Branching on symmetry in a 2-RDM bound: 8 electrons in 6 orbitals of the singlet CO[N] with its C–O–N angle at 125°

The singlet CH₃NO (SMILES CO[N]), with its C–O–N angle set to 125°. Its heavy atoms lie in the xy plane. Bond lengths in Å: C–O 1.53; O–N 1.21. We keep 8 electrons in 6 atom-centred combinations of RHF/6-31G* orbitals, and freeze the other 16. They are 1 = sp(C→O), 2 = sp(O→C), 3 = s(N), 4 = pz(O), 5 = pz(N), 6 = p(N).

H = Σ h_pq E_pq + ½ Σ (pq|rs)(E_pq E_rs − δ_qr E_ps), where E_pq = a_p†a_q + b_p†b_q, and a and b annihilate up and down electrons. Our bounds are for this finite model, defined by these rounded integrals, with h_pq = h_qp, (pq|rs) = (qp|rs) = (rs|pq) and all others zero. Repulsion integrals under 2 were replaced by their mean field. All energies are in millihartree.
h11 = −2573, h22 = −4234, h33 = −3964, h44 = −3918, h55 = −3827, h66 = −3743, h12 = −407, h13 = −33, h16 = 6, h23 = 21, h26 = 101, h36 = 21, h45 = −103
(11|11) = 714, (11|22) = 490, (11|33) = 215, (11|44) = 386, (11|55) = 238, (11|66) = 240, (22|22) = 1034, (22|33) = 316, (22|44) = 786, (22|55) = 365, (22|66) = 364, (33|33) = 744, (33|44) = 330, (33|55) = 672, (33|66) = 649, (44|44) = 813, (44|55) = 389, (44|66) = 374, (55|55) = 745, (55|66) = 645, (66|66) = 692
(12|12) = 16, (14|14) = 5, (23|23) = 2, (24|24) = 75, (26|26) = 4, (34|34) = 2, (35|35) = 119, (36|36) = 116, (45|45) = 6, (56|56) = 36
(11|12) = 22, (11|13) = −15, (11|16) = 3, (11|23) = 4, (11|26) = 10, (11|36) = −13, (11|45) = −2, (22|12) = 14, (22|13) = −9, (22|23) = 8, (22|26) = 26, (22|36) = −7, (22|45) = −17, (33|12) = 2, (33|13) = 6, (33|16) = −5, (33|23) = −3, (33|36) = 2, (33|45) = −17, (44|12) = −3, (44|13) = −6, (44|23) = 6, (44|26) = 8, (44|36) = 2, (44|45) = −12, (55|12) = 2, (55|13) = 5, (55|16) = −6, (55|23) = −5, (55|26) = −6, (55|36) = 2, (55|45) = −9, (66|12) = 2, (66|13) = 5, (66|16) = −6, (66|23) = −5, (66|26) = −7, (66|36) = 3, (66|45) = −7
(12|36) = −4, (14|24) = 6, (14|35) = 4, (15|24) = 2, (15|35) = 3, (16|36) = 4, (23|36) = 4, (24|25) = −5, (24|34) = −2, (24|35) = 6, (24|56) = −3, (25|35) = −4, (26|36) = −5, (26|45) = −3, (34|35) = −9

We want a narrow window on the energy E of the lowest singlet. Does symmetry help more than further positivity conditions? The variational 2-RDM (two-electron reduced density matrix) lower bound, or bootstrap, is a semidefinite program. Its unknowns are the one- and two-body moments (expectation values), and it minimizes ⟨H⟩ under conditions that the true state meets. The moments that it finds, the minimizer, need not be those of any state. They can be taken real, and averaged over spin rotations and the changes of orbitals' signs that leave H unchanged. We start with the sum rules ⟨N⟩ = 8, ⟨E_pq N⟩ = 8⟨E_pq⟩ and ⟨S²⟩ = 0, and with ⟨O†O⟩ ≥ 0 for every O that removes two electrons (the P condition), adds two (Q) or moves one (G). Our plan from the start is to branch on a symmetry. In the first step we compare that with some cheap conditions, and then we set a target for the gap. At each later step we try further conditions, going on to larger ones, up to a limit, if none gains much. We shortlist them by their results, and from that list keep the cheapest that meets the target, or else the cheapest that gains at least half as much as the best.

For orbital 1, say, n1 = E11, m1 = 2 − n1, q1 = n1 − 1, S1 is its spin, and z1 and s1 project on zero and single occupation. A configuration lists the number of electrons in each orbital. The upper bound comes from a trial state, here the lowest singlet eigenvector, at −18513.691. Its main configurations, with their weights rounded down, are 112202 29.4%, 022202 19.0%, 112112 17.6%, 022112 15.8%, 202202 4.5%, 122111 3.8%. Numbers are computed in floating point unless they are called proved. Proved bounds are rounded outwards. Unproved energies and gains can be off by 1 in their last digit, as we round them so that they add up. Working uses the printed numbers, an expectation value given without working uses the unrounded moments, and a 0 may be a small number rounded.

Step 1. P, Q and G give −18518.615, which leaves a gap of 4.924. We show a few of the moments, rounded, in units of 10⁻⁴. We mostly pick ones that differ a lot from the trial state's, or that a test below depends on.
moment | meaning | trial state | minimizer
m6 | holes in p(N) | 884 | 1042
S1·S4 | spin correlation of sp(C→O) and pz(O) | −67 | −130
S2·S4 | spin correlation of sp(O→C) and pz(O) | 82 | 194
S2·S5 | spin correlation of sp(O→C) and pz(N) | −87 | −207
S4·S6 | spin correlation of pz(O) and p(N) | −17 | −104
E26 | an electron from p(N) to sp(O→C) | −2136 | −2156
E42² | a pair from sp(O→C) to pz(O) | −44 | −102
Against the trial state, the minimizer changes the terms of H that move no electrons by −11.59. Among the others, it saves most on moving an electron from p(N) to sp(O→C) (−0.50), then a pair from sp(O→C) to pz(O) (−0.43).

Erdahl's T1 condition is ⟨O†O + OO†⟩ ≥ 0 for any sum O of products of three annihilators. The three-body terms cancel. T2 is like T1, but for products of a creator followed by two annihilators. Three sets in braces give the orbitals for each of O's three factors. Doublet or quartet limits O to that spin. We can ask that a few orbitals have a positive reduced density matrix, with only the electron numbers and spins that the other orbitals can complete. Its higher moments are new unknowns, shared with any other condition on those orbitals.
A condition's cost is its number of Lagrange multipliers: one for an equation or inequality, and r(r + 1)/2 for each spin block with r rows, which makes 2034 for P, Q and G. Its least eigenvalue is that of its matrix at the current minimizer, in the moments' units, with a row for each distinct product of operators. Its gain is the rise in the bound when we add it and solve again. A density matrix has a row for each allowed state. Higher moments are chosen to make the least eigenvalue as large as possible, even where kept conditions share them.
To search for good orbitals for a type of condition, we estimate the gains of many choices, solve with up to three of the most promising, and list the best. Other candidates may just take the orbitals of a numbered test. In all we solve with 7 conditions, and list 3.
condition | cost | least eigenvalue | gain
density matrix of {1,2} | 15 | −0.05 | 0.000
doublet T1 on {1,2}{1,6}{2,3} | 78 | −7.4 | 0.074
T2 on {2,4,5}†{1,5}{1,6} | 276 | −51 | 0.874

Now consider symmetry. Every term of H changes the number of electrons in {4,5} by an even amount, so an eigenstate can be taken to have a definite parity there, which is that of the number of singly occupied orbitals.
{4,5} is even in the trial state, which requires s4 − s5 = 0. The minimizer has ⟨s4 − s5⟩ = 4206 − 4226 = −20, which shows that it mixes in the other parity.

We can add the density matrix of such a set with both parities, or branch: solve once with only its even states and once with only its odd ones, and take the lower of the two bounds.
orbitals | both parities | even | odd | gain
{4,5} | −18518.615 | −18517.906 | −18429.428 | 0.709
As planned, we branch on {4,5}, which gains less than the best of the conditions above, even though we put a low cap on their cost. Adding all of T1 instead would gain 2.267 at a cost of 2695. The odd branch is already above the trial state, so only the even one needs more work, and its gap is 4.215. We set a target of 0.5. From now on, a density matrix keeps only the states that can occur in that branch.

Step 2.
moment | meaning | trial state | minimizer
S2·S4 | spin correlation of sp(O→C) and pz(O) | 82 | 172
S2·S5 | spin correlation of sp(O→C) and pz(N) | −87 | −168
S4·S5 | spin correlation of pz(O) and pz(N) | −3060 | −3120
S4·S6 | spin correlation of pz(O) and p(N) | −17 | −67
E42² | a pair from sp(O→C) to pz(O) | −44 | −143

To find the numbered tests, we scan thousands of simple inequalities at the minimizer, and pick a few that it breaks, favouring short ones with a large estimated gain.

(1) An odd number of electrons in p(N) leaves a net spin. With Y = m6 − 1 and T = 2 S4 + 2 S5 + S6, Y + 2Tz is odd, so its square is at least 1, and averaging over rotations gives 3Y² + 4T² ≥ 3.
⟨Y²⟩ = ⟨1 − m6 + 2 z6⟩ = 10000 − 1056 + 2(56) = 9056
⟨T²⟩ = ⟨3 s4 + 3 s5 + ¾ s6 + 8 S4·S5 + 4 S4·S6 + 4 S5·S6⟩ = 3(4168) + 3(4168) + ¾(943) + 8(−3120) + 4(−67) + 4(37) ≈ 635
⟨3Y² + 4T² − 3⟩ = 3(9056) + 4(635) − 30000 = −292, which is impossible. The trial state gives 167. Mixing in 292/459 ≈ 64% of the trial state would repair it, so alone it can close at most that much of the gap.

Braces limit O to some orbitals.
We solve with 13 conditions, and list 6.
condition | cost | least eigenvalue | gain
(1) alone | 1 | – | 0.053
T2 on {4}†{2,6}{4,5} | 46 | −30 | 0.485
quartet T1 on {1,2,3,4,5} | 55 | 47 | 0.000
T1 on {1,2}{1,2}{2,4,5} | 58 | −11 | 0.031
quartet T2 on {2,4}†{2,5,6}{4,5,6} | 78 | −35 | 0.774
T2 on {2,4,5}†{1,5}{1,6} | 276 | −43 | 0.584
We keep T2 on {4}†{2,6}{4,5}, and the gap falls to 3.730.

Step 3.
moment | meaning | trial state | minimizer
s1 | sp(C→O) singly occupied | 5520 | 5608
S1·S6 | spin correlation of sp(C→O) and p(N) | −462 | −534
S2·S4 | spin correlation of sp(O→C) and pz(O) | 82 | 189
S2·S5 | spin correlation of sp(O→C) and pz(N) | −87 | −193
E26 | an electron from p(N) to sp(O→C) | −2136 | −2163

(2) X = q1 + q2, the electrons in sp(C→O) and sp(O→C) less 2, takes integer values, so X² ≥ X.
⟨X⟩ = ⟨q1 + q2⟩ = −2643 + 3630 = 987
⟨X²⟩ = ⟨2 − s1 − s2 + 2 q1q2⟩ = 20000 − 5608 − 5074 + 2(−4174) = 970
⟨½X(X − 1)⟩ = ½(970) − ½(987) = −8.5, which is impossible. The trial state gives 9.1.

(3) An odd number of electrons in sp(C→O), sp(O→C) and p(N) leaves a net spin. With Y = q1 + q2 + m6 − 1 and T = S1 + S2 + S6, Y + 2Tz is odd, so 3Y² + 4T² ≥ 3.
⟨Y²⟩ = ⟨3 − 2 q1 − 2 q2 − m6 − s1 − s2 + 2 z6 + 2 q1q2 + 2 q1m6 + 2 q2m6⟩ = 30000 − 2(−2643) − 2(3630) − 1028 − 5608 − 5074 + 2(54) + 2(−4174) + 2(160) + 2(678) = 9752
⟨T²⟩ = ⟨¾ s1 + ¾ s2 + ¾ s6 + 2 S1·S2 + 2 S1·S6 + 2 S2·S6⟩ = ¾(5608) + ¾(5074) + ¾(921) + 2(−3624) + 2(−534) + 2(−150) ≈ 86
⟨3Y² + 4T² − 3⟩ = 3(9752) + 4(86) − 30000 = −400, which is impossible. The trial state gives 191.

We solve with 11 conditions, and list 8.
condition | cost | least eigenvalue | gain
density matrix of {1,2} | 15 | −1.0 | 0.022
(3) for every choice of orbitals | 60 | – | 0.107
T1 on {1,2}{1,6}{2,3} | 88 | −12 | 0.174
density matrix of {1,2,6} | 91 | −3.3 | 0.667
density matrices of {1,2,6} and {2,4,5} | 124 | −9.9 | 1.187
quartet T2 on {2,4,6}†{1,4,5}{2,4,5} | 171 | −28 | 0.552
T2 on {4,5}†{1,2}{4,5} | 172 | −47 | 0.467
quartet T1 | 210 | 7.9 | 0.000
We keep the density matrix of {1,2,6}, and the gap falls to 3.063.

Step 4.
moment | meaning | trial state | minimizer
S1·S4 | spin correlation of sp(C→O) and pz(O) | −67 | −147
S1·S5 | spin correlation of sp(C→O) and pz(N) | 61 | 143
S2·S4 | spin correlation of sp(O→C) and pz(O) | 82 | 162
E26 | an electron from p(N) to sp(O→C) | −2136 | −2161
E42² | a pair from sp(O→C) to pz(O) | −44 | −153
Against the trial state, the minimizer changes the terms of H that move no electrons by −5.60. Among the others, it saves most on moving a pair from sp(O→C) to pz(O) (−0.81), then an electron from p(N) to sp(O→C) (−0.55).

We solve with 11 conditions, and list 6.
condition | cost | least eigenvalue | gain
T2 on {4,5}†{2}{4,5} | 46 | −17 | 0.160
density matrices of {1,2,5} and {2,4,5} | 113 | −8.6 | 1.111
density matrices of {1,2,6} and {2,4,5} | 124 | −8.4 | 0.520
T1 on {1}{1,2,4}{2,3,4,6} | 151 | −7.0 | 0.134
quartet T2 on {4,5}†{4,5}{1,2,3,5,6} | 171 | −22 | 0.579
quartet T1 | 210 | 3.6 | 0.000
We keep the density matrices of {1,2,5} and {2,4,5}, and the gap falls to 1.952.

Step 5.
moment | meaning | trial state | minimizer
m6 | holes in p(N) | 884 | 973
S2·S4 | spin correlation of sp(O→C) and pz(O) | 82 | 115
S2·S5 | spin correlation of sp(O→C) and pz(N) | −87 | −125
E26 | an electron from p(N) to sp(O→C) | −2136 | −2171
E42² | a pair from sp(O→C) to pz(O) | −44 | −87

T2′ extends T2 by letting each of its two squares add its own single annihilators, on any of the same orbitals, to O.
We solve with 21 conditions, and list 12.
condition | cost | least eigenvalue | gain
density matrix of {1,2,4,5} | 161 | −3.7 | 0.906
quartet T2 on {4,5}†{4,5}{1,2,3,5,6} | 171 | −8.9 | 0.256
density matrices of {1,2,3} and {1,2,4} | 171 | −0.64 | 0.251
quartet T2 on {4,5,6}†{1,5,6}{4,5,6} | 171 | −7.1 | 0.071
quartet T1 | 210 | 3.8 | 0.000
T1 on {1,2,3,6} | 220 | −3.4 | 0.033
density matrices of {1,2,3}, {1,2,4} and {1,3,4} | 251 | −0.64 | 0.251
quartet T2 on {1,4,5}†{1,4,5,6}{2,4,5,6} | 465 | −12 | 0.378
T2′ on {4,5}†{4,5}{2,3,6} | 673 | −7.5 | 0.218
T1 on {1,2,4,5,6} | 875 | −11 | 0.100
T2 on {4,5,6}†{1,5,6}{2,4,5} | 1626 | −12 | 0.350
quartet T2 on {1,2,3,4,5,6}†{1,4,5,6}{2,4,5,6} | 1830 | −29 | 0.920
We keep the density matrix of {1,2,4,5}, and the gap falls to 1.046.

Step 6.
moment | meaning | trial state | minimizer
S1·S4 | spin correlation of sp(C→O) and pz(O) | −67 | −83
S2·S4 | spin correlation of sp(O→C) and pz(O) | 82 | 98
S2·S5 | spin correlation of sp(O→C) and pz(N) | −87 | −105
E13 | an electron from s(N) to sp(C→O) | 1108 | 1136
E26 | an electron from p(N) to sp(O→C) | −2136 | −2161

We solve with 9 conditions, and list 6.
condition | cost | least eigenvalue | gain
quartet T1 | 210 | 1.1 | 0.000
density matrices of {1,2,3}, {1,3,4}, {1,3,5} and {1,3,6} | 342 | −0.23 | 0.063
T1 on {1,2}{1,4}{2,3,4,5,6} | 490 | −2.3 | 0.044
T2 on {2,4,5,6}†{5,6}{2,4,6} | 1200 | −5.7 | 0.213
quartet T2 on {1,2,3,4,5,6}†{1,4,5,6}{2,4,5,6} | 1830 | −15 | 0.547
quartet T2 on {3,4,5,6}†{1,2,4,5,6}{2,3,4,5,6} | 1830 | −6.6 | 0.490
We keep quartet T2 on {1,2,3,4,5,6}†{1,4,5,6}{2,4,5,6}, and the gap falls to 0.499.

That meets the target. Without branching, the same additions and the density matrix of {4,5} with both parities would leave 0.590. For comparison, the even branch would leave 2.470 with all of T1 at a cost of 2695, or 0.054 with all of T2′ at a cost of 30201.

For the conditions that we kept, the Lagrange multipliers write H as a constant plus terms with nonnegative expectation values (a sum-of-squares certificate, too long to print). Rounding them and the trial state, checking in exact arithmetic and rounding the result outwards proves that the odd branch is at least −18429.429, and that −18514.191 ≤ E ≤ −18513.691.
Evaluating the certificate in the trial state shows where the remaining gap is, rounded so as to add up: 0.007 in P, 0.130 in Q, 0.142 in G, 0.018 in the density matrix of {1,2,6}, 0.007 in the density matrices of {1,2,5} and {2,4,5}, 0.106 in the density matrix of {1,2,4,5} and 0.089 in quartet T2 on {1,2,3,4,5,6}†{1,4,5,6}{2,4,5,6}. The other conditions have under 0.001 each.